Does a stack of six dielectric layers reflect at every angle up to 60°?

An infinite stack of period 1 has thicknesses d = 0.45, 0.3, 0.05, 0.05, 0.1 and 0.05 and permittivities ε = 2.5, 16, 12.5, 8, 12.5 and 2. Let ν be the period over the vacuum wavelength, and λ = (2πν)². Light that has angle θ in vacuum obeys −(p u′)′ = λ w u, with p = 1 and w = ε − sin²θ for TE waves, or p = 1/ε and w = 1 − sin²θ/ε for TM waves. The first gap runs from ν₁ to ν₂. Is any frequency in it for both polarizations and all θ ≤ 60°?

Bounds are rounded outwards (lower ones down, upper ones up). Percentages come from the printed numbers.

As θ grows w falls, so by min–max every edge rises, and only ν₂ at 0° and ν₁ at 60° matter. At 0° the two polarizations have the same bands, so start there with TE. The edges are the two lowest antiperiodic eigenvalues λⱼ = 1/xⱼ, and by Hadamard's theorem the period's transfer matrix has (2 + tr T)/4 = Π(1 − λxⱼ). A layer with r = d/p, m = wd and φ² = λrm multiplies (u, pu′) by [[cos φ, r sin φ/φ], [−λm sin φ/φ, cos φ]]. The running product T is a power series with exact rational coefficients, shown here cut short and rounded:

through layer | r | m | T₁₁ | T₁₂ | T₂₁ | T₂₂
1 | 0.45 | 1.125 | 1 − 0.253125λ + 0.010679λ² | 0.45 − 0.037969λ | −1.125λ + 0.094922λ² | 1 − 0.253125λ + 0.010679λ²
2 | 0.3 | 4.8 | 1 − 1.3106λ + 0.38881λ² | 0.75 − 0.50991λ | −5.925λ + 3.2719λ² | 1 − 3.1331λ + 0.97998λ²
3 | 0.05 | 0.625 | 1 − 1.6225λ + 0.57446λ² | 0.8 − 0.67854λ | −6.55λ + 4.1869λ² | 1 − 3.6175λ + 1.3501λ²
4 | 0.05 | 0.4 | 1 − 1.96λ + 0.80114λ² | 0.85 − 0.86758λ | −6.95λ + 4.9027λ² | 1 − 3.9475λ + 1.6588λ²
5 | 0.1 | 1.25 | 1 − 2.7175λ + 1.4290λ² | 0.95 − 1.3175λ | −8.2λ + 7.8131λ² | 1 − 5.0725λ + 3.0128λ²
6 | 0.05 | 0.1 | 1 − 3.13λ + 1.8268λ² | 1 − 1.5736λ | −8.3λ + 8.1055λ² | 1 − 5.17λ + 3.1573λ²

The full, unrounded product has
(2 + tr T)/4 ≈ 1 − 2.075 λ + 1.24603 λ² − 0.294854 λ³ + 0.0372630 λ⁴ − 0.00292654 λ⁵ + …

The xⱼ are the Green's operator's eigenvalues, all positive, and Newton's identities give its traces sₙ = Σ xⱼⁿ:
s₁ = Σr Σm/4 = 1×8.3/4 = 2.075
s₂ ≈ 2.075 s₁ − 1.24603 × 2 ≈ 1.81357
s₃ ≈ 2.075 s₂ − 1.24603 s₁ + 0.294854 × 3 ≈ 2.06221
s₄ ≈ 2.075 s₃ − 1.24603 s₂ + 0.294854 s₁ − 0.0372630 × 4 ≈ 2.48209
s₅ ≈ 2.075 s₄ − 1.24603 s₃ + 0.294854 s₂ − 0.0372630 s₁ + 0.00292654 × 5 ≈ 3.05281

Since x₁ ≤ s₁, ν₁ ≥ 0.110 (Lyapunov, Krein). The ratio sₙ/sₙ₋₁ bounds x₁ from below, being a weighted mean of the xⱼ. Likewise the roots of (s₃ − xs₂)(s₅ − xs₄) = (s₄ − xs₃)² are Ritz values, and bound x₁ and x₂ from below. From these s₂ to s₅, x² − 1.6801x + 0.54180 ≈ 0, so x₁ ≥ 1.2448 and x₂ ≥ 0.435. Each leaves less of s₅ for the other: x₁⁵ + x₂⁵ ≤ s₅, with x₂ ≤ x₁, gives x₁ ≤ 1.2489 and x₂ ≤ 0.578. The exact traces confirm all four. Without rounding, in terms of ν = 1/(2π√x), and ending at other traces, against a true gap of about 0.0845848 (uncertified, from the roots of 2 + tr T):

last trace | ν₁ | ν₂ | share of the gap proved
1 | ≥ 0.110 | ≥ 0.156 | none
2 | [0.137, 0.171] | ≥ 0.163 | none
3 | [0.1410, 0.1493] | ≥ 0.173 | 28.0%
4 | [0.1420, 0.1442] | [0.186, 0.351] | 49.4%
5 | [0.14242, 0.14265] | [0.209, 0.242] | 78.4%
6 | [0.142477, 0.142493] | [0.2229, 0.2292] | 95.1%
7 | [0.1424815, 0.1424826] | [0.2263, 0.2275] | 99.1%
8 | [0.1424818, 0.1424820] | [0.22694, 0.22713] | 99.9%
9 | [0.1424818, 0.1424819] | [0.227045, 0.227077] | 99.97%

For TM at 60°:

through layer | r | m | T₁₁ | T₁₂ | T₂₁ | T₂₂
1 | 1.125 | 0.315 | 1 − 0.17719λ + 0.0052326λ² | 1.125 − 0.066445λ | −0.315λ + 0.018605λ² | 1 − 0.17719λ + 0.0052326λ²
2 | 4.8 | 0.2859375 | 1 − 2.3754λ + 0.64049λ² | 5.925 − 2.7870λ | −0.60094λ + 0.35085λ² | 1 − 1.1851λ + 0.29790λ²
3 | 0.625 | 0.047 | 1 − 2.7657λ + 0.89653λ² | 6.55 − 3.6178λ | −0.64794λ + 0.47155λ² | 1 − 1.4783λ + 0.44769λ²
4 | 0.4 | 0.0453125 | 1 − 3.0339λ + 1.1110λ² | 6.95 − 4.2696λ | −0.69325λ + 0.60288λ² | 1 − 1.7841λ + 0.62593λ²
5 | 1.25 | 0.094 | 1 − 3.9593λ + 2.0604λ² | 8.2 − 6.9326λ | −0.78725λ + 0.93064λ² | 1 − 2.4962λ + 1.1455λ²
6 | 0.1 | 0.03125 | 1 − 4.0395λ + 2.1597λ² | 8.3 − 7.1951λ | −0.8185λ + 1.0556λ² | 1 − 2.7540λ + 1.3661λ²

The full, unrounded product has
(2 + tr T)/4 ≈ 1 − 1.6983875 λ + 0.88145864 λ² − 0.18075078 λ³ + 0.019785403 λ⁴ − 0.0013457926 λ⁵ + …

s₁ = Σr Σm/4 = 8.3×0.8185/4 = 1.6983875
s₂ ≈ 1.6983875 s₁ − 0.88145864 × 2 ≈ 1.1216028
s₃ ≈ 1.6983875 s₂ − 0.88145864 s₁ + 0.18075078 × 3 ≈ 0.95011018
s₄ ≈ 1.6983875 s₃ − 0.88145864 s₂ + 0.18075078 s₁ − 0.019785403 × 4 ≈ 0.85285203
s₅ ≈ 1.6983875 s₄ − 0.88145864 s₃ + 0.18075078 s₂ − 0.019785403 s₁ + 0.0013457926 × 5 ≈ 0.78684666

From these s₂ to s₅, x² − 1.341198x + 0.3757425 ≈ 0, so x₁ ≥ 0.94255 and x₂ ≥ 0.398. Then x₁ ≤ 0.95076 and x₂ ≤ 0.533. The exact traces confirm all four. Without rounding, in terms of ν = 1/(2π√x), and ending at other traces, against a true gap of about 0.071379:

last trace | ν₁ | ν₂ | share of the gap proved
1 | ≥ 0.122 | ≥ 0.172 | none
2 | [0.154, 0.196] | ≥ 0.183 | none
3 | [0.160, 0.173] | ≥ 0.190 | 23.8%
4 | [0.1623, 0.1669] | [0.199, 0.391] | 45.0%
5 | [0.16322, 0.16394] | [0.218, 0.253] | 75.7%
6 | [0.163426, 0.163486] | [0.2308, 0.2373] | 94.3%
7 | [0.1634447, 0.1634493] | [0.2341, 0.2352] | 99.0%
8 | [0.1634461, 0.1634466] | [0.23471, 0.23489] | 99.8%
9 | [0.1634463, 0.1634464] | [0.234808, 0.234835] | 99.98%

So ν₁ at 60° lies in [0.1634463, 0.1634464] for TM, and nine traces likewise put it in [0.14695, 0.14696] for TE, against [0.227045, 0.227077] for ν₂ at 0°. Hence 0.1634464 < ν < 0.227045 is in the gap throughout, which is 75% of the gap proved at 0°.